The scattering parameter of the Gaussian shell of radius 1 in the d wave, bounded by its Born series

In the continuum in three dimensions, H = −∇² + g v(r) (ħ = 1, mass ½), with v(r) = e^(−(r − 1)²). At zero energy and ℓ = 2 the radial function R approaches r² − a/r³. How tightly do N Born terms confine a at g = 10 and g = −5.7, and what changes with ℓ = 3?

Bounds are rounded outwards (lower ones down, upper ones up), as is the limit on the eigenvalues x, but coefficients in formulas go to the nearest. Percentages, except shares of μ, come from the printed numbers.

In the Born series a = m₀g − m₁g² + m₂g³ − …, each order inserts v and the zero-energy Green function min(r, s)²/(5 max(r, s)³) once more. Piecewise Taylor polynomials enclose these nested integrals in 0.5 s:

m₀ = ∫ r⁶ v dr/5 ≈ 7.660750
m₁ ≈ 0.7422271, m₂ ≈ 0.1036322, m₃ ≈ 0.01584705, m₄ ≈ 0.002494921, m₅ ≈ 0.0003968808, m₆ ≈ 0.00006337838

These are moments of a positive measure μ on the eigenvalues x of the Birman–Schwinger kernel K = √v (−∇²)⁻¹ √v, and a = ∫ g dμ/(1 + gx). Here Tr K ≈ 0.36340 and Tr K³ ≈ 0.0044032, which exceeds each x³, so 0 < x < 1/6.1. For g > −6.1, Jensen's inequality for dμ shows that 7.66075g/(1 + 0.0968870g) is below a for repulsion and above it for attraction. For x dμ it gives a ≤ 7.66075g − 0.742227g²/(1 + 0.139623g). For (1 − 6.1x)dμ, whose mean is (m₁ − 6.1m₂)/(m₀ − 6.1m₁) ≈ 0.0351308, it gives a ≥ 3.98773g/(1 + 0.0351308g) + 3.67302g/(1 + 10g/61). With m₀m₂ − m₁² ≈ 0.24300, m₀m₃ − m₁m₂ ≈ 0.044482 and m₁m₃ − m₂² ≈ 0.0010225, the two-point Gauss rule sharpens the first formula to (7.66075g + 0.660092g²)/(1 + 0.183052g + 0.00420772g²). Decimals are shown rounded, while these formulas, the Born sums and the bounds use unrounded ones. The tables use such rules for N moments, fixing nodes at the ends of the range as needed (Radau, Lobatto), and gaps are relative to a as found by direct integration.

At g = 10 the series diverges, its radius being below m₁/m₂ ≈ 7.162:
N | Born sum | lower | upper | gap
1 | 76.61 | 29.0 | 76.7 | 108%
2 | 2.385 | 38.9 | 48.5 | 22%
3 | 106.0 | 43.42 | 45.7 | 5.2%
4 | −52.45 | 43.86 | 44.30 | 1.0%
5 | 197.0 | 44.007 | 44.111 | 0.24%
6 | −199.8 | 44.0699 | 44.090 | 0.046%
7 | 433.9 | 44.0716 | 44.07390 | 0.0052%
Direct integration (uncertified) gives 44.07348, so the upper bound has 51% of the slack at N = 4.

At g = −5.7 the sector has no bound state, since 5.7 < 6.1:
N | Born sum | lower | upper | gap
1 | −43.67 | −666 | −43 | 228%
2 | −67.78 | −412 | −97 | 115%
3 | −86.97 | −348 | −161 | 68%
4 | −103.7 | −332 | −238 | 34%
5 | −118.7 | −320 | −266.7 | 19%
6 | −132.3 | −303 | −272.96 | 11%
7 | −144.7 | −280.3 | −273.585 | 2.5%
Direct integration (uncertified) gives −273.647, so the four-term sum misses by 62% and the Gauss rule by 13%.

With ℓ = 3, R approaches r³ − a/r⁴:
m₀ = ∫ r⁸ v dr/7 ≈ 32.03889
m₁ ≈ 1.286953, m₂ ≈ 0.09220081, m₃ ≈ 0.007771076
Now Tr K ≈ 0.25957 and Tr K² ≈ 0.012046, so 0 < x < 1/9.1. For g > −9.1, 25.4261g/(1 + 0.0220353g) + 6.61280g/(1 + 10g/91) ≤ a ≤ 32.0389g − 1.28695g²/(1 + 0.0716427g). At g = 10 that is 239.8 ≤ a ≤ 245.5, around the integrated 242.57, a gap of 2.3% instead of 5.2%. The Gauss rule (32.0389g + 1.93032g²)/(1 + 0.100418g + 0.00115585g²) gives a ≥ 242.20. Numerically, the largest x is 1/10.69 instead of 1/6.247, and its share of μ 27% instead of 49%.